What an optimal P, Q and G certificate looks like

Example 1: the molecule C₃H₃NS (SMILES C=CSC#N), in 6-31G

The molecule C₃H₃NS (SMILES C=CSC#N, with its heavy atoms numbered from the left). Its nuclei are fixed at these points, in Å:
C1 −1.212 −1.494 0
C2 0.104 −1.411 0
S 1.07 0.075 0
C4 −0.148 1.231 0
N −0.971 2.028 0
H6 −1.697 −2.455 0
H7 −1.848 −0.625 0
H8 0.759 −2.268 0
We keep 26 electrons in 46 localized RHF/6-31G orbitals, and freeze 18 core electrons. Filled in Hartree–Fock: 1 = σ(C1–C2), 2 = πz(C1–C2), 3 = σ(C1–H6), 4 = σ(C1–H7), 5 = σ(C2–S), 6 = σ(C2–H8), 7 = sp(S), 8 = pz(S), 9 = σ(S–C4), 10 = σ(C4–N), 11 = π(C4–N), 12 = πz(C4–N), 13 = sp(N). Empty: 14 = σ*(C1–C2), 15 = πz*(C1–C2), 16 = σ*(C1–H6), 17 = σ*(C1–H7), 18 = σ*(C2–S), 19 = σ*(C2–H8), 20 = σ*(S–C4), 21 = σ*(C4–N), 22 = π*(C4–N), 23 = πz*(C4–N). Outer (empty, and beyond the valence shells): 24–27 = s, px, py, pz on C1; 28–31 = s, px, py, pz on C2; 32–35 = s, px, py, pz on S; 36–39 = s, px, py, pz on C4; 40–43 = s, px, py, pz on N; 44 = s on H6; 45 = s on H7; 46 = s on H8.

H is the Hamiltonian in these orbitals, defined by its integrals rounded to doubles, and E₀ is its lowest singlet energy, in this finite basis and not the continuum. Energies are in millihartree, measured from the Hartree–Fock energy, rounded to −567.13941 hartree. Hartree–Fock means the solution that our iterations reach, which need not be the lowest. Bounds are proved, rounding errors included, and other numbers are only computed. The bounds are rounded outwards, and the windows between them come from the printed numbers. A solve can stop short of its optimum, usually by under 0.1 millihartree, so two solves of the same program can differ slightly.

A lower bound L comes from a semidefinite program that writes H − L as a sum of squares, plus terms that vanish at this electron number and spin. The P, Q and G conditions supply the squares O†O in which O is a sum of terms a_p a_q (P), of terms a†_p a†_q (Q), or of terms a†_p a_q and a constant (G).

An upper bound comes from a trial state, for which we try two or more choices of orbitals and starting point, suggested by a rough solve of a larger program that also has squares of cubic operators, and keep the most promising. Apart from the bound, we compute the state's second-order perturbation correction, from a random sample of its terms if there are too many to sum.

A selected-CI trial state of about 500,000 determinants in localized orbitals gives E₀ ≤ −454.4, and second-order perturbation theory would lower its energy by 19.3. P, Q and G give E₀ ≥ −641.8, so the window between the bounds is 187.4 wide.

Each condition splits into blocks by the spin of O. Singlet P has the terms b(p,q) = (a_p↑ a_q↓ + a_q↑ a_p↓)/√2 and b(p,p) = a_p↑ a_p↓, and singlet Q has their adjoints. Singlet G has e(p,q) = (a†_p↑ a_q↑ + a†_p↓ a_q↓)/√2. For a triplet block we show one spin component, which carries the weight of all three. Every term of G has its Hartree–Fock mean subtracted. A block's weight is the sum of its squared coefficients, its rank counts its orthogonal squares that weigh over 1 millihartree, and its slack is the mean of its squares in the trial state. The slacks add up to the window, apart from rounding. A spin multiplet of squares counts once in the rank, and in full in the weight.
block | rank | weight | slack
singlet P | 510 | 22000 | 16.93
triplet P | 380 | 42000 | 14.31
singlet Q | 45 | 3200 | 13.67
triplet Q | 8 | 570 | 2.10
singlet G | 410 | 52000 | 109.93
triplet G | 232 | 23000 | 30.35

Let Z be a block's Gram matrix, so that its squares sum to Σ Z_AB A†B over its terms A and B. A term's weight is Z_AA. Completing the square on A splits off Z_AA O†O, with O = Σ_B (Z_AB/Z_AA) B. The bound is tight only if O nearly annihilates the ground state. If Hartree–Fock dominates that state, O is built mostly of terms that annihilate Hartree–Fock, and uses the other terms X to cancel what correlation leaves. If X is nearly orthogonal to the rest of those, its best coefficient is about −Σ_B c_B ⟨X†B⟩/⟨X†X⟩, where the c_B are the coefficients of the terms that annihilate Hartree–Fock. Below, means are in the trial state, in thousandths.

Singlet P. Here are some of its heaviest terms.
term | orbitals | weight
b(44,44) | outer s(H6) | 270
b(46,46) | outer s(H8) | 260
b(45,45) | outer s(H7) | 250
b(44,16) | outer s(H6) and σ*(C1–H6) | 220
b(46,19) | outer s(H8) and σ*(C2–H8) | 220
b(40,40) | outer s(N) | 220
b(45,4) | outer s(H7) and σ(C1–H7) | 210
b(45,17) | outer s(H7) and σ*(C1–H7) | 210

Complete the square on b(44,44). The largest term of O that doesn't annihilate Hartree–Fock is X = b(3,3), for σ(C1–H6), with ⟨X†X⟩ = 983. The largest that do are these.
term B | orbitals | coefficient | ⟨B†B⟩ | ⟨X†B⟩
b(44,44) | outer s(H6) | 1.00 | 0.64 | −24
b(16,16) | σ*(C1–H6) | 0.38 | 6.6 | −78
b(16,3) | σ*(C1–H6) and σ(C1–H6) | −0.33 | 4.0 | −5
b(44,3) | outer s(H6) and σ(C1–H6) | −0.33 | 0.50 | 4
b(44,16) | outer s(H6) and σ*(C1–H6) | 0.31 | 0.069 | −7
b(26,3) | outer py(C1) and σ(C1–H6) | 0.15 | 1.2 | 3
b(26,16) | outer py(C1) and σ*(C1–H6) | −0.13 | 0.076 | −6
These suggest −(−1.00·24 − 0.38·78 + 0.33·5 − 0.33·4 − 0.31·7 + 0.15·3 + 0.13·6)/983 = 0.055 for the coefficient of X, and the certificate has 0.078.
With only the terms that annihilate Hartree–Fock, ⟨O†O⟩ would be 3.7. With all its terms it is 0.61.

Complete the square on b(46,19). The largest term of O that doesn't annihilate Hartree–Fock is X = b(6,6), for σ(C2–H8), with ⟨X†X⟩ = 983. The largest that do are these.
term B | orbitals | coefficient | ⟨B†B⟩ | ⟨X†B⟩
b(46,19) | outer s(H8) and σ*(C2–H8) | 1.00 | 0.082 | −8
b(19,19) | σ*(C2–H8) | 0.52 | 6.5 | −77
b(46,6) | outer s(H8) and σ(C2–H8) | −0.50 | 0.50 | 4
b(46,46) | outer s(H8) | 0.38 | 0.57 | −23
b(19,6) | σ*(C2–H8) and σ(C2–H8) | −0.27 | 4.3 | −6
b(46,30) | outer s(H8) and outer py(C2) | −0.27 | 0.084 | 8
b(46,28) | outer s(H8) and outer s(C2) | 0.21 | 0.051 | −6
These suggest −(−1.00·8 − 0.52·77 − 0.50·4 − 0.38·23 + 0.27·6 − 0.27·8 − 0.21·6)/983 = 0.062 for the coefficient of X, and the certificate has 0.081.
With only the terms that annihilate Hartree–Fock, ⟨O†O⟩ would be 4.3. With all its terms it is 0.56.

Triplet P. Here are some of its heaviest terms.
term | orbitals | weight
a40↑ a13↑ | outer s(N) and sp(N) | 1100
a44↑ a3↑ | outer s(H6) and σ(C1–H6) | 1100
a46↑ a6↑ | outer s(H8) and σ(C2–H8) | 1000
a45↑ a4↑ | outer s(H7) and σ(C1–H7) | 1000
a14↑ a1↑ | σ*(C1–C2) and σ(C1–C2) | 600
a17↑ a4↑ | σ*(C1–H7) and σ(C1–H7) | 570
a21↑ a10↑ | σ*(C4–N) and σ(C4–N) | 570
a16↑ a3↑ | σ*(C1–H6) and σ(C1–H6) | 560

Complete the square on a40↑ a13↑. Its largest terms are these.
term B | orbitals | coefficient | ⟨B†B⟩
a40↑ a13↑ | outer s(N) and sp(N) | 1.00 | 0.41
a43↑ a12↑ | outer pz(N) and πz(C4–N) | 0.33 | 0.39
a42↑ a13↑ | outer py(N) and sp(N) | 0.28 | 1.2
a41↑ a13↑ | outer px(N) and sp(N) | −0.28 | 1.2
a42↑ a11↑ | outer py(N) and π(C4–N) | 0.23 | 1.5
a41↑ a11↑ | outer px(N) and π(C4–N) | 0.22 | 1.6
a43↑ a23↑ | outer pz(N) and πz*(C4–N) | −0.15 | 0.028
With only the terms that annihilate Hartree–Fock, ⟨O†O⟩ would be 0.18. With all its terms it is 0.19.

Complete the square on a16↑ a3↑. Its largest terms are these.
term B | orbitals | coefficient | ⟨B†B⟩
a16↑ a3↑ | σ*(C1–H6) and σ(C1–H6) | 1.00 | 1.2
a44↑ a3↑ | outer s(H6) and σ(C1–H6) | 0.90 | 0.040
a24↑ a3↑ | outer s(C1) and σ(C1–H6) | −0.31 | 0.74
a14↑ a1↑ | σ*(C1–C2) and σ(C1–C2) | 0.28 | 2.3
a17↑ a4↑ | σ*(C1–H7) and σ(C1–H7) | 0.24 | 1.3
With only the terms that annihilate Hartree–Fock, ⟨O†O⟩ would be 0.69. With all its terms it is 0.74.

Singlet Q. Here are some of its heaviest terms.
term | orbitals | weight
b(13,13)† | sp(N) | 330
b(7,7)† | sp(S) | 270
b(6,6)† | σ(C2–H8) | 240
b(3,3)† | σ(C1–H6) | 220
b(4,4)† | σ(C1–H7) | 210
b(1,1)† | σ(C1–C2) | 200
b(10,10)† | σ(C4–N) | 180
b(9,9)† | σ(S–C4) | 150

Complete the square on b(13,13)†. The largest term of O that doesn't annihilate Hartree–Fock is X = b(22,22)†, for π*(C4–N), with ⟨X†X⟩ = 951. The largest that do are these.
term B | orbitals | coefficient | ⟨B†B⟩ | ⟨X†B⟩
b(13,13)† | sp(N) | 1.00 | 6.1 | −40
b(13,10)† | sp(N) and σ(C4–N) | 0.34 | 0.84 | −3
b(12,12)† | πz(C4–N) | 0.19 | 17.0 | −11
b(11,11)† | π(C4–N) | 0.18 | 18.5 | −124
b(10,10)† | σ(C4–N) | 0.17 | 2.2 | −9
These suggest −(−1.00·40 − 0.34·3 − 0.19·11 − 0.18·124 − 0.17·9)/951 = 0.070 for the coefficient of X, and the certificate has 0.116.
With only the terms that annihilate Hartree–Fock, ⟨O†O⟩ would be 13.4. With all its terms it is 6.3.

Triplet Q. Here are some of its heaviest terms.
term | orbitals | weight
a†20↑ a†9↑ | σ*(S–C4) and σ(S–C4) | 170
a†18↑ a†5↑ | σ*(C2–S) and σ(C2–S) | 120
a†21↑ a†10↑ | σ*(C4–N) and σ(C4–N) | 49
a†22↑ a†11↑ | π*(C4–N) and π(C4–N) | 47
a†23↑ a†12↑ | πz*(C4–N) and πz(C4–N) | 40
a†23↑ a†9↑ | πz*(C4–N) and σ(S–C4) | 12

Complete the square on a†20↑ a†9↑. The largest term of O that doesn't annihilate Hartree–Fock is X = a†22↑ a†18↑, for π*(C4–N) and σ*(C2–S), with ⟨X†X⟩ = 951. The largest that do are these.
term B | orbitals | coefficient | ⟨B†B⟩ | ⟨X†B⟩
a†20↑ a†9↑ | σ*(S–C4) and σ(S–C4) | 1.00 | 4.4 | 0
a†22↑ a†11↑ | π*(C4–N) and π(C4–N) | −0.40 | 6.7 | −1
a†23↑ a†12↑ | πz*(C4–N) and πz(C4–N) | −0.36 | 6.5 | 0
a†18↑ a†5↑ | σ*(C2–S) and σ(C2–S) | −0.36 | 4.0 | −2
a†21↑ a†9↑ | σ*(C4–N) and σ(S–C4) | −0.18 | 13.0 | 0
a†23↑ a†8↑ | πz*(C4–N) and pz(S) | −0.16 | 7.8 | 0
a†18↑ a†9↑ | σ*(C2–S) and σ(S–C4) | −0.14 | 13.1 | 0
These suggest −(0.40·1 + 0.36·2)/951 = −0.001 for the coefficient of X, and the certificate has −0.013.
With only the terms that annihilate Hartree–Fock, ⟨O†O⟩ would be 5.5. With all its terms it is 5.7.

Singlet G. Here are some of its heaviest terms.
term | orbitals | weight
e(10,21) | σ*(C4–N) → σ(C4–N) | 810
e(1,14) | σ*(C1–C2) → σ(C1–C2) | 720
e(13,40) | outer s(N) → sp(N) | 710
e(3,44) | outer s(H6) → σ(C1–H6) | 600
e(4,17) | σ*(C1–H7) → σ(C1–H7) | 580
e(6,46) | outer s(H8) → σ(C2–H8) | 570
e(4,45) | outer s(H7) → σ(C1–H7) | 550
e(6,19) | σ*(C2–H8) → σ(C2–H8) | 540

Complete the square on e(10,21). The largest term of O that doesn't annihilate Hartree–Fock is X = e(22,11), for π(C4–N) → π*(C4–N), with ⟨X†X⟩ = 969. The largest that do are these.
term B | orbitals | coefficient | ⟨B†B⟩ | ⟨X†B⟩
e(10,21) | σ*(C4–N) → σ(C4–N) | 1.00 | 9.4 | −56
e(11,22) | π*(C4–N) → π(C4–N) | 0.35 | 38.5 | −124
e(12,23) | πz*(C4–N) → πz(C4–N) | 0.34 | 36.9 | −120
e(10,36) | outer s(C4) → σ(C4–N) | −0.26 | 0.58 | 3
e(13,13) | sp(N) | −0.24 | 17.7 | 1
e(12,43) | outer pz(N) → πz(C4–N) | 0.23 | 3.3 | −7
e(10,40) | outer s(N) → σ(C4–N) | 0.21 | 0.35 | 1
e(10,41) | outer px(N) → σ(C4–N) | 0.18 | 0.39 | −1
These suggest −(−1.00·56 − 0.35·124 − 0.34·120 − 0.26·3 − 0.24·1 − 0.23·7 + 0.21·1 − 0.18·1)/969 = 0.147 for the coefficient of X, and the certificate has 0.178.
With only the terms that annihilate Hartree–Fock, ⟨O†O⟩ would be 73.4. With all its terms it is 4.6.

Complete the square on e(4,45). The largest term of O that doesn't annihilate Hartree–Fock is X = e(45,4), for σ(C1–H7) → outer s(H7), with ⟨X†X⟩ = 988. The largest that do are these.
term B | orbitals | coefficient | ⟨B†B⟩ | ⟨X†B⟩
e(4,45) | outer s(H7) → σ(C1–H7) | 1.00 | 1.2 | −23
e(4,17) | σ*(C1–H7) → σ(C1–H7) | 0.34 | 9.9 | −5
e(4,4) | σ(C1–H7) | −0.25 | 20.5 | −3
e(17,17) | σ*(C1–H7) | −0.21 | 16.1 | 0
e(45,45) | outer s(H7) | −0.12 | 1.7 | 3
These suggest −(−1.00·23 − 0.34·5 + 0.25·3 − 0.12·3)/988 = 0.025 for the coefficient of X, and the certificate has 0.039.
With only the terms that annihilate Hartree–Fock, ⟨O†O⟩ would be 2.8. With all its terms it is 1.0.

Triplet G. Here are some of its heaviest terms.
term | orbitals | weight
a†4↓ a45↑ | outer s(H7) → σ(C1–H7) | 630
a†6↓ a46↑ | outer s(H8) → σ(C2–H8) | 620
a†13↓ a40↑ | outer s(N) → sp(N) | 350
a†3↓ a16↑ | σ*(C1–H6) → σ(C1–H6) | 340
a†10↓ a21↑ | σ*(C4–N) → σ(C4–N) | 340
a†4↓ a17↑ | σ*(C1–H7) → σ(C1–H7) | 320
a†6↓ a19↑ | σ*(C2–H8) → σ(C2–H8) | 320
a†1↓ a14↑ | σ*(C1–C2) → σ(C1–C2) | 260

Complete the square on a†4↓ a45↑. The largest term of O that doesn't annihilate Hartree–Fock is X = a†17↓ a4↑, for σ(C1–H7) → σ*(C1–H7), with ⟨X†X⟩ = 985. The largest that do are these.
term B | orbitals | coefficient | ⟨B†B⟩ | ⟨X†B⟩
a†4↓ a45↑ | outer s(H7) → σ(C1–H7) | 1.00 | 0.75 | 5
a†4↓ a17↑ | σ*(C1–H7) → σ(C1–H7) | 0.47 | 6.9 | 78
a†4↓ a26↑ | outer py(C1) → σ(C1–H7) | 0.20 | 0.24 | −4
a†4↓ a30↑ | outer py(C2) → σ(C1–H7) | −0.20 | 0.033 | −3
a†45↓ a45↑ | outer s(H7) | −0.11 | 0.51 | 0
a†3↓ a45↑ | outer s(H7) → σ(C1–H6) | −0.07 | 0.051 | −1
a†4↓ a4↑ | σ(C1–H7) | 0.06 | 4.5 | 5
These suggest −(1.00·5 + 0.47·78 − 0.20·4 + 0.20·3 + 0.07·1 + 0.06·5)/985 = −0.042 for the coefficient of X, and the certificate has −0.049.
With only the terms that annihilate Hartree–Fock, ⟨O†O⟩ would be 2.8. With all its terms it is 0.37.

Complete the square on a†3↓ a16↑. The largest term of O that doesn't annihilate Hartree–Fock is X = a†16↓ a3↑, for σ(C1–H6) → σ*(C1–H6), with ⟨X†X⟩ = 985. The largest that do are these.
term B | orbitals | coefficient | ⟨B†B⟩ | ⟨X†B⟩
a†3↓ a16↑ | σ*(C1–H6) → σ(C1–H6) | 1.00 | 7.0 | 78
a†3↓ a44↑ | outer s(H6) → σ(C1–H6) | 0.83 | 0.81 | 5
a†1↓ a14↑ | σ*(C1–C2) → σ(C1–C2) | 0.22 | 3.3 | 7
a†4↓ a17↑ | σ*(C1–H7) → σ(C1–H7) | 0.21 | 6.9 | 9
a†3↓ a30↑ | outer py(C2) → σ(C1–H6) | 0.20 | 0.033 | 2
a†3↓ a26↑ | outer py(C1) → σ(C1–H6) | −0.17 | 0.25 | 4
a†2↓ a27↑ | outer pz(C1) → πz(C1–C2) | −0.17 | 0.51 | −3
a†16↓ a44↑ | outer s(H6) → σ*(C1–H6) | 0.12 | 1.0 | 3
These suggest −(1.00·78 + 0.83·5 + 0.22·7 + 0.21·9 + 0.20·2 − 0.17·4 + 0.17·3 + 0.12·3)/985 = −0.087 for the coefficient of X, and the certificate has −0.113.
With only the terms that annihilate Hartree–Fock, ⟨O†O⟩ would be 11.2. With all its terms it is 2.1.

Example 2: allylamine, in 6-31G

The definitions and methods carry over from above, with every symbol now referring to this example.

Allylamine (C₃H₇N, SMILES C=CCN, with its heavy atoms numbered from the left). Its nuclei are fixed at these points, in Å:
C1 −0.262 0.028 −1.805
C2 0.334 −0.317 −0.68
C3 0.322 0.504 0.578
N −0.315 −0.164 1.707
H5 −0.252 −0.603 −2.678
H6 −0.78 0.969 −1.903
H7 0.845 −1.27 −0.601
H8 1.351 0.735 0.877
H9 −0.205 1.446 0.408
H10 −1.279 −0.384 1.477
H11 0.159 −1.039 1.906
We keep 24 electrons in 46 localized RHF/6-31G orbitals, and freeze 8 core electrons. Filled in Hartree–Fock: 1 = σ(C1–C2), 2 = π(C1–C2), 3 = σ(C1–H5), 4 = σ(C1–H6), 5 = σ(C2–C3), 6 = σ(C2–H7), 7 = σ(C3–N), 8 = σ(C3–H8), 9 = σ(C3–H9), 10 = sp(N), 11 = σ(N–H10), 12 = σ(N–H11). Empty: 13 = σ*(C1–C2), 14 = π*(C1–C2), 15 = σ*(C1–H5), 16 = σ*(C1–H6), 17 = σ*(C2–C3), 18 = σ*(C2–H7), 19 = σ*(C3–N), 20 = σ*(C3–H8), 21 = σ*(C3–H9), 22 = σ*(N–H10), 23 = σ*(N–H11). Outer (empty, and beyond the valence shells): 24–27 = s, px, py, pz on C1; 28–31 = s, px, py, pz on C2; 32–35 = s, px, py, pz on C3; 36–39 = s, px, py, pz on N; 40 = s on H5; 41 = s on H6; 42 = s on H7; 43 = s on H8; 44 = s on H9; 45 = s on H10; 46 = s on H11.

Energies are in millihartree, measured from the Hartree–Fock energy, rounded to −172.01928 hartree.

A selected-CI trial state of about 1 million determinants in localized orbitals gives E₀ ≤ −414.3, and second-order perturbation theory would lower its energy by 17.0. P, Q and G give E₀ ≥ −575.9, so the window between the bounds is 161.6 wide.

block | rank | weight | slack
singlet P | 555 | 27000 | 15.46
triplet P | 427 | 51000 | 15.68
singlet Q | 35 | 2800 | 9.79
triplet Q | 1 | 150 | 0.41
singlet G | 401 | 55000 | 93.50
triplet G | 230 | 25000 | 26.72

Singlet P. Here are some of its heaviest terms.
term | orbitals | weight
b(43,43) | outer s(H8) | 280
b(40,40) | outer s(H5) | 270
b(42,42) | outer s(H7) | 270
b(44,44) | outer s(H9) | 270
b(41,41) | outer s(H6) | 270
b(46,46) | outer s(H11) | 260
b(45,45) | outer s(H10) | 260
b(43,20) | outer s(H8) and σ*(C3–H8) | 230

Complete the square on b(43,43). The largest term of O that doesn't annihilate Hartree–Fock is X = b(8,8), for σ(C3–H8), with ⟨X†X⟩ = 982. The largest that do are these.
term B | orbitals | coefficient | ⟨B†B⟩ | ⟨X†B⟩
b(43,43) | outer s(H8) | 1.00 | 0.69 | −25
b(20,20) | σ*(C3–H8) | 0.37 | 7.5 | −83
b(43,20) | outer s(H8) and σ*(C3–H8) | 0.36 | 0.069 | −7
b(43,8) | outer s(H8) and σ(C3–H8) | −0.32 | 0.49 | 3
b(20,8) | σ*(C3–H8) and σ(C3–H8) | −0.30 | 4.7 | −2
b(32,20) | outer s(C3) and σ*(C3–H8) | 0.18 | 0.052 | 2
These suggest −(−1.00·25 − 0.37·83 − 0.36·7 − 0.32·3 + 0.30·2 + 0.18·2)/982 = 0.059 for the coefficient of X, and the certificate has 0.083.
With only the terms that annihilate Hartree–Fock, ⟨O†O⟩ would be 4.2. With all its terms it is 0.63.

Complete the square on b(45,45). The largest term of O that doesn't annihilate Hartree–Fock is X = b(11,11), for σ(N–H10), with ⟨X†X⟩ = 982. The largest that do are these.
term B | orbitals | coefficient | ⟨B†B⟩ | ⟨X†B⟩
b(45,45) | outer s(H10) | 1.00 | 0.53 | −22
b(22,22) | σ*(N–H10) | 0.42 | 7.4 | −80
b(45,22) | outer s(H10) and σ*(N–H10) | 0.36 | 0.17 | −12
b(45,11) | outer s(H10) and σ(N–H10) | −0.32 | 0.48 | 3
b(22,11) | σ*(N–H10) and σ(N–H10) | −0.25 | 6.5 | −4
b(36,22) | outer s(N) and σ*(N–H10) | 0.12 | 0.25 | 5
b(37,22) | outer px(N) and σ*(N–H10) | −0.09 | 0.20 | −9
b(37,11) | outer px(N) and σ(N–H10) | 0.09 | 1.9 | 8
These suggest −(−1.00·22 − 0.42·80 − 0.36·12 − 0.32·3 + 0.25·4 + 0.12·5 + 0.09·9 + 0.09·8)/982 = 0.059 for the coefficient of X, and the certificate has 0.083.
With only the terms that annihilate Hartree–Fock, ⟨O†O⟩ would be 4.2. With all its terms it is 0.70.

Triplet P. Here are some of its heaviest terms.
term | orbitals | weight
a44↑ a9↑ | outer s(H9) and σ(C3–H9) | 1100
a40↑ a3↑ | outer s(H5) and σ(C1–H5) | 1100
a41↑ a4↑ | outer s(H6) and σ(C1–H6) | 1100
a46↑ a12↑ | outer s(H11) and σ(N–H11) | 1100
a45↑ a11↑ | outer s(H10) and σ(N–H10) | 1100
a42↑ a6↑ | outer s(H7) and σ(C2–H7) | 1100
a36↑ a10↑ | outer s(N) and sp(N) | 900
a39↑ a10↑ | outer pz(N) and sp(N) | 660

Complete the square on a44↑ a9↑. Its largest terms are these.
term B | orbitals | coefficient | ⟨B†B⟩
a44↑ a9↑ | outer s(H9) and σ(C3–H9) | 1.00 | 0.081
a21↑ a9↑ | σ*(C3–H9) and σ(C3–H9) | 0.47 | 1.4
a32↑ a9↑ | outer s(C3) and σ(C3–H9) | 0.08 | 0.44
a38↑ a9↑ | outer py(N) and σ(C3–H9) | −0.08 | 3.2
a44↑ a8↑ | outer s(H9) and σ(C3–H8) | −0.08 | 1.1
With only the terms that annihilate Hartree–Fock, ⟨O†O⟩ would be 0.19. With all its terms it is 0.20.

Complete the square on a46↑ a12↑. Its largest terms are these.
term B | orbitals | coefficient | ⟨B†B⟩
a46↑ a12↑ | outer s(H11) and σ(N–H11) | 1.00 | 0.11
a23↑ a12↑ | σ*(N–H11) and σ(N–H11) | 0.44 | 1.5
a46↑ a11↑ | outer s(H11) and σ(N–H10) | −0.12 | 0.89
a46↑ a10↑ | outer s(H11) and sp(N) | −0.11 | 0.90
a46↑ a7↑ | outer s(H11) and σ(C3–N) | −0.10 | 0.88
a46↑ a9↑ | outer s(H11) and σ(C3–H9) | 0.08 | 0.94
a39↑ a12↑ | outer pz(N) and σ(N–H11) | −0.07 | 4.6
a46↑ a23↑ | outer s(H11) and σ*(N–H11) | −0.06 | 0.022
With only the terms that annihilate Hartree–Fock, ⟨O†O⟩ would be 0.24. With all its terms it is 0.24.

Singlet Q. Here are some of its heaviest terms.
term | orbitals | weight
b(3,3)† | σ(C1–H5) | 220
b(6,6)† | σ(C2–H7) | 220
b(9,9)† | σ(C3–H9) | 220
b(4,4)† | σ(C1–H6) | 210
b(11,11)† | σ(N–H10) | 210
b(12,12)† | σ(N–H11) | 210
b(1,1)† | σ(C1–C2) | 200
b(10,10)† | sp(N) | 190

Complete the square on b(3,3)†. The largest term of O that doesn't annihilate Hartree–Fock is X = b(15,15)†, for σ*(C1–H5), with ⟨X†X⟩ = 987. The largest that do are these.
term B | orbitals | coefficient | ⟨B†B⟩ | ⟨X†B⟩
b(3,3)† | σ(C1–H5) | 1.00 | 8.5 | −79
b(4,4)† | σ(C1–H6) | 0.16 | 8.4 | −7
b(1,1)† | σ(C1–C2) | 0.13 | 3.5 | −6
b(3,1)† | σ(C1–H5) and σ(C1–C2) | 0.12 | 1.0 | 6
b(4,3)† | σ(C1–H6) and σ(C1–H5) | 0.11 | 1.6 | 8
b(2,2)† | π(C1–C2) | 0.10 | 30.4 | −5
b(14,2)† | π*(C1–C2) and π(C1–C2) | 0.07 | 16.9 | 0
b(16,4)† | σ*(C1–H6) and σ(C1–H6) | 0.04 | 7.4 | 0
These suggest −(−1.00·79 − 0.16·7 − 0.13·6 + 0.12·6 + 0.11·8 − 0.10·5)/987 = 0.081 for the coefficient of X, and the certificate has 0.104.
With only the terms that annihilate Hartree–Fock, ⟨O†O⟩ would be 10.4. With all its terms it is 3.5.

Triplet Q. Here are some of its heaviest terms.
term | orbitals | weight
a†19↑ a†7↑ | σ*(C3–N) and σ(C3–N) | 77
a†23↑ a†12↑ | σ*(N–H11) and σ(N–H11) | 23
a†22↑ a†11↑ | σ*(N–H10) and σ(N–H10) | 22

Complete the square on a†19↑ a†7↑. The largest term of O that doesn't annihilate Hartree–Fock is X = a†19↑ a†14↑, for σ*(C3–N) and π*(C1–C2), with ⟨X†X⟩ = 947. The largest that do are these.
term B | orbitals | coefficient | ⟨B†B⟩ | ⟨X†B⟩
a†19↑ a†7↑ | σ*(C3–N) and σ(C3–N) | 1.00 | 4.4 | −2
a†23↑ a†12↑ | σ*(N–H11) and σ(N–H11) | −0.54 | 3.3 | 0
a†22↑ a†11↑ | σ*(N–H10) and σ(N–H10) | −0.53 | 3.3 | 0
a†19↑ a†12↑ | σ*(C3–N) and σ(N–H11) | 0.22 | 12.3 | 0
a†19↑ a†11↑ | σ*(C3–N) and σ(N–H10) | 0.21 | 12.3 | 0
a†17↑ a†5↑ | σ*(C2–C3) and σ(C2–C3) | −0.15 | 4.9 | 0
These suggest −(−1.00·2)/947 = 0.002 for the coefficient of X, and the certificate has 0.008.
With only the terms that annihilate Hartree–Fock, ⟨O†O⟩ would be 5.3. With all its terms it is 5.4.

Singlet G. Here are some of its heaviest terms.
term | orbitals | weight
e(1,13) | σ*(C1–C2) → σ(C1–C2) | 720
e(12,46) | outer s(H11) → σ(N–H11) | 670
e(11,45) | outer s(H10) → σ(N–H10) | 660
e(7,19) | σ*(C3–N) → σ(C3–N) | 660
e(12,23) | σ*(N–H11) → σ(N–H11) | 650
e(11,22) | σ*(N–H10) → σ(N–H10) | 650
e(9,44) | outer s(H9) → σ(C3–H9) | 630
e(8,43) | outer s(H8) → σ(C3–H8) | 620

Complete the square on e(1,13). The largest term of O that doesn't annihilate Hartree–Fock is X = e(14,2), for π(C1–C2) → π*(C1–C2), with ⟨X†X⟩ = 957. The largest that do are these.
term B | orbitals | coefficient | ⟨B†B⟩ | ⟨X†B⟩
e(1,13) | σ*(C1–C2) → σ(C1–C2) | 1.00 | 10.8 | −72
e(2,14) | π*(C1–C2) → π(C1–C2) | 0.34 | 39.8 | −162
e(15,15) | σ*(C1–H5) | 0.22 | 16.8 | 0
e(3,3) | σ(C1–H5) | 0.22 | 21.5 | 0
e(16,16) | σ*(C1–H6) | 0.22 | 16.9 | 0
e(4,4) | σ(C1–H6) | 0.22 | 21.5 | 0
These suggest −(−1.00·72 − 0.34·162)/957 = 0.133 for the coefficient of X, and the certificate has 0.177.
With only the terms that annihilate Hartree–Fock, ⟨O†O⟩ would be 48.6. With all its terms it is 4.1.

Complete the square on e(12,46). The largest term of O that doesn't annihilate Hartree–Fock is X = e(23,12), for σ(N–H11) → σ*(N–H11), with ⟨X†X⟩ = 988. The largest that do are these.
term B | orbitals | coefficient | ⟨B†B⟩ | ⟨X†B⟩
e(12,46) | outer s(H11) → σ(N–H11) | 1.00 | 1.0 | −8
e(12,23) | σ*(N–H11) → σ(N–H11) | 0.35 | 12.4 | −80
e(12,12) | σ(N–H11) | −0.22 | 21.1 | 2
e(23,23) | σ*(N–H11) | −0.18 | 18.8 | −2
e(46,46) | outer s(H11) | −0.12 | 1.5 | 0
These suggest −(−1.00·8 − 0.35·80 − 0.22·2 + 0.18·2)/988 = 0.037 for the coefficient of X, and the certificate has 0.046.
With only the terms that annihilate Hartree–Fock, ⟨O†O⟩ would be 3.1. With all its terms it is 0.76.

Triplet G. Here are some of its heaviest terms.
term | orbitals | weight
a†4↓ a41↑ | outer s(H6) → σ(C1–H6) | 640
a†3↓ a40↑ | outer s(H5) → σ(C1–H5) | 610
a†9↓ a44↑ | outer s(H9) → σ(C3–H9) | 610
a†12↓ a46↑ | outer s(H11) → σ(N–H11) | 600
a†11↓ a45↑ | outer s(H10) → σ(N–H10) | 590
a†8↓ a43↑ | outer s(H8) → σ(C3–H8) | 580
a†3↓ a15↑ | σ*(C1–H5) → σ(C1–H5) | 340
a†4↓ a16↑ | σ*(C1–H6) → σ(C1–H6) | 330

Complete the square on a†4↓ a41↑. The largest term of O that doesn't annihilate Hartree–Fock is X = a†16↓ a4↑, for σ(C1–H6) → σ*(C1–H6), with ⟨X†X⟩ = 984. The largest that do are these.
term B | orbitals | coefficient | ⟨B†B⟩ | ⟨X†B⟩
a†4↓ a41↑ | outer s(H6) → σ(C1–H6) | 1.00 | 0.89 | 5
a†4↓ a16↑ | σ*(C1–H6) → σ(C1–H6) | 0.45 | 7.2 | 79
a†4↓ a26↑ | outer py(C1) → σ(C1–H6) | 0.20 | 0.30 | −4
a†4↓ a30↑ | outer py(C2) → σ(C1–H6) | −0.20 | 0.044 | −2
a†41↓ a41↑ | outer s(H6) | −0.10 | 0.50 | 0
a†4↓ a4↑ | σ(C1–H6) | 0.08 | 4.6 | 3
a†4↓ a31↑ | outer pz(C2) → σ(C1–H6) | −0.08 | 0.041 | −2
These suggest −(1.00·5 + 0.45·79 − 0.20·4 + 0.20·2 + 0.08·3 + 0.08·2)/984 = −0.041 for the coefficient of X, and the certificate has −0.047.
With only the terms that annihilate Hartree–Fock, ⟨O†O⟩ would be 2.8. With all its terms it is 0.28.

Complete the square on a†9↓ a44↑. The largest term of O that doesn't annihilate Hartree–Fock is X = a†21↓ a9↑, for σ(C3–H9) → σ*(C3–H9), with ⟨X†X⟩ = 983. The largest that do are these.
term B | orbitals | coefficient | ⟨B†B⟩ | ⟨X†B⟩
a†9↓ a44↑ | outer s(H9) → σ(C3–H9) | 1.00 | 0.83 | 5
a†9↓ a21↑ | σ*(C3–H9) → σ(C3–H9) | 0.39 | 7.7 | 82
a†9↓ a32↑ | outer s(C3) → σ(C3–H9) | 0.21 | 0.11 | −2
a†44↓ a44↑ | outer s(H9) | −0.10 | 0.46 | 0
a†9↓ a30↑ | outer py(C2) → σ(C3–H9) | −0.10 | 0.039 | −1
a†21↓ a44↑ | outer s(H9) → σ*(C3–H9) | 0.10 | 1.1 | 2
a†9↓ a38↑ | outer py(N) → σ(C3–H9) | −0.10 | 0.059 | −1
These suggest −(1.00·5 + 0.39·82 − 0.21·2 + 0.10·1 + 0.10·2 + 0.10·1)/983 = −0.038 for the coefficient of X, and the certificate has −0.044.
With only the terms that annihilate Hartree–Fock, ⟨O†O⟩ would be 2.5. With all its terms it is 0.26.